Two qubits with YY coupling, and two modes with anisotropic and transverse coupling

With Pauli matrices X, Y, Z and untruncated oscillators a and b, in units of a's quantum,
H = Z₁ + 2Z₂ + Y₁Y₂ + a†a + 0.5b†b + [(0.4(X₁ + X₂) − 0.2i(Y₁ + Y₂))a† + h.c.] + (0.4X₁ + 0.2X₂)(b + b†).
Bound the ground energy E from below, by sums of squares and by constraints on the ground state's moments.

Bounds are rounded outwards (lower ones down, upper ones up). Gaps and percentages come from the printed numbers, unless stated otherwise.

H is real and commutes with Z₁Z₂(−1)^(a†a + b†b). A Ritz state with up to 12 quanta gives E ≤ −3.31879500, which is S ≈ 0.157 below the uncoupled level at −3.162. Dropping the squares A†A with A = 0.4(X₁ + X₂) − 0.2i(Y₁ + Y₂) + a and 0.5A†A with A = 0.8X₁ + 0.4X₂ + b leaves −0.8 + 0.84Z₁ + 1.84Z₂ − 0.64X₁X₂ + 0.92Y₁Y₂, so E ≥ −3.9010, a gap of 3.7 S.

Any other squares A†A may be dropped too, if what remains acts on the qubits alone. Letting A combine a, a†, b, b† and qubit operators of the same symmetry gives −3.3400, closing 96% of that gap. Further terms in A, the best pair first, with the runners-up in brackets:
Z₁Z₂b and Z₁Z₂b†: −3.3262, 99% closed (in their place, the pair with Z₁b would reach about −3.3262 and that with Z₁Z₂a −3.3317).
Z₁Z₂a and Z₁Z₂a†: −3.3235, 99% closed (in their place, the pair with Z₁a would reach about −3.3236 and that with Y₁Y₂a −3.3246).

Pruned and rounded, such a certificate is H = R + Σ Qᵢⱼvᵢ†vⱼ, with Q positive semidefinite and given by its lower triangle:
v = (X₁, iY₁, X₂, iY₂, iY₁Z₂, a, a†, b, b†),
Q = [0.629; −0.167, 0.066; 0.141, −0.058, 0.805; −0.171, 0.066, −0.744, 0.693; 0.362, −0.078, 0.294, −0.292, 0.318; 0.331, −0.212, 0.296, −0.299, 0.091, 0.964; 0.069, −0.012, 0.104, −0.099, 0.091, 0, 0.036; 0.257, −0.028, 0.099, −0.102, 0.142, −0.05, −0.006, 0.42; 0.143, −0.028, 0.101, −0.102, 0.142, 0.006, 0.05, 0, 0.08].
Expanding reproduces H's terms with oscillators, for example:
X₁a: 0.331 + 0.069 = 0.4
iY₁a: 0.212 − 0.012 = 0.2
X₂a: 0.296 + 0.104 = 0.4
iY₂a: 0.299 − 0.099 = 0.2
X₁b: 0.257 + 0.143 = 0.4
X₂b: 0.099 + 0.101 = 0.2
a†a: 0.964 + 0.036 = 1
b†b: 0.42 + 0.08 = 0.5
iY₁b: 0.028 − 0.028 = 0
iY₂b: 0.102 − 0.102 = 0
What remains is R = −2.627 + 0.666Z₁ + 0.668Z₂ − 0.282X₁X₂ + 0.28Y₁Y₂ + 0.724Z₁Z₂, whose lowest eigenvalue gives E ≥ −3.354. This short version closes 94% of the first gap.

Allowing every A that is linear in the oscillators is the same as minimizing ⟨H⟩ over moments of degree 2 with all ⟨A†A⟩ ≥ 0, and gives −3.3220. An eigenstate also has ⟨[H, O]⟩ = 0, which that optimum violates. Of the most violated cases, these four gain most, with shares from unrounded bounds:
[H, X₁Z₂b] = −0.4Z₂ − 0.2iX₁Y₂ − 0.5X₁Z₂b + 2iY₁Z₂b − 0.4(X₁X₂ab − X₁X₂a†b − Z₁Z₂ab + Z₁Z₂a†b) − 0.8i(X₁Y₂ab + X₁Y₂a†b) − 0.4i(X₁Y₂b² + X₁Y₂b†b) has the mean −0.029. Imposed alone, it closes 15% of what is left.
[H, Z₁X₂b] = −0.2Z₁ − 0.4iY₁X₂ − 0.5Z₁X₂b + 4iZ₁Y₂b − 0.4(X₁X₂ab − X₁X₂a†b − Z₁Z₂ab + Z₁Z₂a†b) − 0.8i(Y₁X₂ab + Y₁X₂a†b + Y₁X₂b² + Y₁X₂b†b) has the mean −0.032. Imposed alone, it closes 7.5% of what is left.
[H, X₁Z₂a] = −0.4Z₂ + 0.2(X₁X₂ − Z₁Z₂) − 0.4iX₁Y₂ − X₁Z₂a + 2iY₁Z₂a − 0.4(X₁X₂a² − X₁X₂a†a − Z₁Z₂a² + Z₁Z₂a†a) − 0.8i(X₁Y₂a² + X₁Y₂a†a) − 0.4i(X₁Y₂ab + X₁Y₂b†a) has the mean −0.019. Imposed alone, it closes 4.7% of what is left.
[H, iY₁b] = −0.4Z₁ − 0.2iY₁X₂ + 2X₁b − 0.5iY₁b − 0.8(Z₁ab + Z₁a†b + Z₁b² + Z₁b†b) has the mean 0.031. Imposed alone, it closes 4.5% of what is left.
A ground state has ⟨O†[H, O]⟩ ≥ 0 as well, since O cannot lower its energy. The cases that limit the fourth moments are
O = a²: ⟨0.8(X₁a†²a + X₂a†²a) − 0.4i(Y₁a†²a + Y₂a†²a) + 2a†²a²⟩ ≤ 0.
O = ab: ⟨0.4(X₁a†b†a + X₁a†b†b + X₂a†b†b) + 0.2X₂a†b†a − 0.2i(Y₁a†b†b + Y₂a†b†b) + 1.5a†b†ab⟩ ≤ 0.
O = b²: ⟨0.8X₁b†²b + 0.4X₂b†²b + b†²b²⟩ ≤ 0.

In the table O runs over the products whose commutator fits the degree, and ⟨Oᵢ†[H, Oⱼ]⟩ is a positive matrix.
constraints | moments | lower bound | gap/S | time
degree 2: squares | 65 | −3.3220 | 0.020 | 20 ms
and [H, O] | 65 | −3.318855 | 3.8e-4 | 20 ms
and O†[H, O] | 65 | −3.318855 | 3.8e-4 | 50 ms
degree 4: squares alone | 291 | −3.3220 | 0.020 | 0.3 s
and O†[H, O] for O = a², ab, b² | 291 | −3.31891 | 7.3e-4 | 0.3 s
and [H, O] | 291 | −3.3188033 | 5.3e-5 | 0.3 s
and O†[H, O] | 291 | −3.31879501* | 6.4e-8 | 1 s
*Proved, but the solver was too inaccurate to tell whether these constraints give more.
Squares of degree 4 alone gain nothing, as their quartic terms cannot cancel. The solver's residuals are bounded with the ground state's ‖aᵏψ‖ ≤ 1.2ᵏ and ‖bᵏψ‖ ≤ 1.2ᵏ, which follow from taking those powers for O. Maximizing ⟨H⟩ under the last row's constraints gives E ≤ −3.3187949 with no trial state.

With ⟨H⟩ held below the Ritz bound, the sixth row encloses these moments of the equal mixture of ground states:
moment | first row's optimum (uncertified) | proved
⟨Z₁⟩ | −0.809 | [−0.8203, −0.8201]
⟨Z₂⟩ | −0.920 | [−0.9218, −0.9217]
⟨Y₁Y₂⟩ | −0.309 | [−0.3091, −0.3090]
⟨X₁a⟩ | −0.196 | [−0.1819, −0.1817]
⟨iY₁a⟩ | 0.063 | [0.0635, 0.0636]
⟨X₂a⟩ | −0.112 | [−0.1089, −0.1088]
⟨iY₂a⟩ | 0.029 | [0.0321, 0.0322]
⟨X₁b⟩ | −0.319 | [−0.2932, −0.2929]
⟨X₂b⟩ | −0.140 | [−0.1335, −0.1333]